Three neutrons in the 0g9/2 shell with J = 0 and J = 2 pairing: bounds on the lowest I = 9/2 level

Three neutrons occupy one j = 9/2 orbit, a finite basis of 10 states, as in the simplest model of ⁷¹Ni on a ⁶⁸Ni core. In MeV,
H = −n₀ − 0.5 n₂,
where n_J counts the pairs of angular momentum J = 0, 2, …, 8. Bound E, the lowest of the two levels with total spin I = 9/2.

After allowing for any numerical error, bounds are rounded outwards (lower ones down, upper ones up). Gaps and percentages come from the printed numbers.

⟨H⟩ depends only on the mean n_J ≥ 0, so minimizing it under any conditions that every state obeys bounds E from below. There are 3·2/2 = 3 pairs, so E ≥ 3·(−1) = −3. Written as a sum over pairs, I² fixes X = 6 n₂ + 20 n₄ + 42 n₆ + 72 n₈ at I(I + 1) + 3·1·j(j + 1) = 99/4 + 297/4 = 99. These sum rules give −1.625, at n₀ = 13/8 and n₈ = 11/8.

The square of the rank-k multipole operator (k = 2, …, 9) can't be negative. Recoupled into pairs, it is G_k = 3 + 2 Σ R_k(J) n_J ≥ 0, with R_k(J) = −10{9/2 9/2 J; 9/2 9/2 k} (a 6j symbol). With v particles unpaired (the seniority), the quasi-spin Casimir gives n₀ = (3 − v)(9 − v)/20. The levels divide into 1 with v = 1 and 1 with v = 3, so n₀ ≤ 4/5.

Of these 9 inequalities the minimum violates five. Each step imposes the violated one that raises the bound most. Only the closest runners-up are named, and bounds come from the unrounded minima.
1. Imposing n₀ ≤ 4/5 gives E ≥ −1.250, at n₀ = 4/5, n₂ = 9/10 and n₈ = 13/10. In its place, G₃ (which was −1.6) would give −1.251, G₅ (which was −0.90) would give −1.472 and G₉ (which was −0.25) would give −1.497.
2. G₃ = 3 − (858 n₀ + 299 n₂ − 347 n₄ − 160 n₆ + 420 n₈)/429 is −0.5 there. Imposing G₃ ≥ 0 gives E ≥ −1.158, at n₀ = 4/5, n₂ = 5/7, n₆ ≈ 0.409 and n₈ ≈ 1.08.
Now all 9 hold. The linear program's multipliers give a certificate, in which no term after the first is negative in this sector. Using Σ n_J = 3,
H = −81/70 + (13/126) n₄ + (16/77) (4/5 − n₀) + (13/70) G₃ + (29/3465) (X − 99) ≥ −81/70.
Leaving out one group at a time, the linear program falls to −1.250 without the odd-rank G_k and to −1.243 without seniority, and can spare the even-rank G_k.

Trial states in this sector bound E from above. The one of seniority 1, with n_J ≈ 0.80, 0.25, 0.45, 0.65, 0.85, gives E ≤ −0.924. One of greatest G₂, with n_J ≈ 0.75, 0.17, 0.86, 0.23, 0.98, gives E ≤ −0.834. The best I = 9/2 vector in 7 determinants (4 ms), with n_J ≈ 0.79, 0.28, 0.32, 0.83, 0.78, gives E ≤ −0.931. The best vector's excess of 0.227 MeV over −1.158 comes from the certificate's terms (multiplier times value in the unrounded state), led by (13/70)·1.03 for G₃ (84%) and (13/126)·0.322 for n₄ (15%).

For O of the form a†a†a† (T1) or a†a†a (T2), the three-body terms of O†O + OO† ≥ 0 cancel, which leaves 22 matrix conditions on the n_J, of size ≤ 5. Step 2 violates four, above all T2 at rank 3/2. That one implies −96 n₀ − 3 n₂ + 261 n₄ + 155 n₆ − 43 n₈ ≥ 0, where step 2 has −62, and this cut alone gives −1.079. With all 22, a minimum (uncertified) has n_J ≈ 0.80, 0.55, 0.01, 0.76, 0.88.
conditions | E ≥ | gap | time
sum rules | −1.625 | 99% | <1 ms
linear program | −1.158 | 33% | <1 ms
+ T1 | −1.158 | 33% | 10 ms
+ T2 | −1.074 | 20% | 40 ms
Gaps to the upper bound are shares of the 0.698 MeV of binding below −0.233, the mean energy of all states. So −1.074 ≤ E ≤ −0.931 MeV, with the lower bound from the T2 row, whose own certificate isn't printed.

Nearby spins have these numbers of levels, two lower bounds and upper bound.
I | levels | linear program | + T1, T2 | E ≤
3/2 | 1 | −1.05 | −0.86 | 0.01
5/2 | 1 | −1.01 | −0.88 | −0.41
7/2 | 1 | −0.96 | −0.85 | −0.78
9/2 | 2 | −1.16 | −1.08 | −0.93
11/2 | 1 | −0.81 | −0.71 | −0.25
13/2 | 1 | −0.71 | −0.61 | −0.45
15/2 | 1 | −0.60 | −0.48 | 0.01
17/2 | 1 | −0.47 | −0.35 | 0.01
The ground state lies at or below −0.93. Run on all 9 possible spins, listed or not, the linear program leaves I ≤ 9/2 for it, the least bound among the rest being −0.81 at I = 11/2. Adding T1 and T2 proves that I = 9/2, the least bound among the rest being −0.88 at I = 5/2.